Classical spins with Dzyaloshinskii–Moriya, Kitaev and single-ion terms on the square lattice, with J₁, D₁, K₂ and A

The infinite square lattice consists of the integer points (x, y), with metric R² = x² + y². Each site has a classical unit vector S in three dimensions, and each pair of class 1 has the energy J₁ S·S′ + D₁ n·(S×S′) and each pair of class 2 has the energy K₂ S_γS′_γ. For the separation (x, y) from S to S′, n is the shortest integer vector along (x, y, 0), and γ is the axis on which n vanishes. Each site adds A S_z².

class | R² | example | pairs per site
1 | 1 | (0,0) to (1,0) | 2
2 | 2 | (0,0) to (1,1) | 2

Bound the ground-state energy per site, E₀, for (J₁, D₁, K₂, A) = (−3, −3, 3, 1), (−5, 5, 1, 1), (5, −5, 2, 3) and (−1, 3, 3, −2).

Decimal bounds are rounded outwards (lower ones down, upper ones up). Gaps come from the printed bounds.

The Luttinger–Tisza method relaxes |S| = 1 on every site to ⟨|S|²⟩ = 1 on average. The energy is then a quadratic form in Fourier modes, so E₀ ≥ min λ(k), where λ is the lowest eigenvalue of Λ = ½ Σ M e^(ik·r), summed over the separations r, with M the matrix of a bond S·MS′ (and twice the single-ion matrix at r = 0). Here k·r = ux + vy. The nonzero upper entries are
Λ(x,x) = Λ(y,y) = J₁(cos u + cos v)
Λ(x,z) = −D₁ i sin v
Λ(y,z) = D₁ i sin u
Λ(z,z) = J₁(cos u + cos v) + 2K₂ cos u cos v + A

Symmetric points of the zone, with some exact eigenvalues, are:
k₁ = (0°, 0°): 2J₁ (×2), 2J₁ + 2K₂ + A
k₂ = (180°, 0°): A − 2K₂, 0 (×2)
k₃ = (180°, 180°): −2J₁ (×2), 2K₂ + A − 2J₁

For (−3, −3, 3, 1), the largest singular value of M is √18 in class 1 and 3 in class 2, and the single-ion term is at least 0, so term by term E₀ ≥ −2·√18 − 2·3 ≥ −14.49.
In floating point, λ = −6, −5, 6 at the symmetric points. The least found is −6, at k₁. A grid of N steps along each reciprocal period misses at most B(2π/N)²/8, where B sums bounds on Λ's second derivatives in those phases. With B = 24, the grids N = 8, 64, 8192 (refined only where needed, in interval arithmetic) each have the least λ = −6, and so prove E₀ ≥ −7.9, −6.029, −6.0001, in 0.1 s.
Parallel spins along (1,0,0) have energies per site, coupling by coupling, of (−6, 0, 0, 0) and E = −6. So −6.0001 ≤ E₀ ≤ −6. Relative to the size of the upper bound, the gaps were 142% (terms) and 0.0017% (Luttinger–Tisza, all from the grid and rounding).

For (−5, 5, 1, 1), the largest singular value of M is √50 in class 1 and 1 in class 2, and the single-ion term is at least 0, so term by term E₀ ≥ −2·√50 − 2·1 ≥ −16.15.
Here λ = −10, −1, 10 at the symmetric points. The least found is −11.2546, at k = (37.8°, 37.8°). With B = 24, the grids N = 8, 64, 8192 have the least λ = −11.1701, −11.2507, −11.25458, and so prove E₀ ≥ −13.1, −11.280, −11.2546. The eigenvector there is elliptical, with axis ratio 0.77.
Coplanar spins, optimized in the 28-site cell with periods (1,1), (14,−14) (directions not listed), have energies (−7.7760, −4.3847, 0.5379, 0.4411) and E ≤ −11.1817. So −11.2546 ≤ E₀ ≤ −11.1817. The gaps were 44% (terms) and 0.65% (Luttinger–Tisza).

For (5, −5, 2, 3), the largest singular value of M is √50 in class 1 and 2 in class 2, and the single-ion term is at least 0, so term by term E₀ ≥ −2·√50 − 2·2 ≥ −18.15.
Here λ = 10, −1, −10 at the symmetric points. The least found is −10.3050, at k = (146.9°, 146.9°). With B = 28, the grids N = 8, 64, 8192 have the least λ = −10.2031, −10.3047, −10.30499, and so prove E₀ ≥ −12.4, −10.339, −10.3050. The eigenvector there is elliptical, with axis ratio 0.50.
Noncoplanar spins, optimized in the 22-site cell with periods (1,1), (11,−11) (directions not listed), have energies (−9.2316, −1.4379, 0.2883, 0.3082) and E ≤ −10.0730. So −10.3050 ≤ E₀ ≤ −10.0730. The gaps were 80% (terms) and 2.3% (Luttinger–Tisza).

For (−1, 3, 3, −2), the largest singular value of M is √10 in class 1 and 3 in class 2, and the single-ion term is at least −2, so term by term E₀ ≥ −2·√10 − 2·3 − 2 ≥ −14.33.
Here λ = −2, −8, 2 at the symmetric points. The least found is −8, at k₂. With B = 20, the grids N = 8, 64, 8192 each have the least λ = −8, and so prove E₀ ≥ −9.6, −8.025, −8.0001.
Collinear spins with periods (1,0), (0,2), pointing along [0,0,1] at (0,0); [0,0,−1] at (0,1), have energies (0, 0, −6, −2) and E = −8. So −8.0001 ≤ E₀ ≤ −8. The gaps were 79% (terms) and 0.0013% (Luttinger–Tisza, all from the grid and rounding).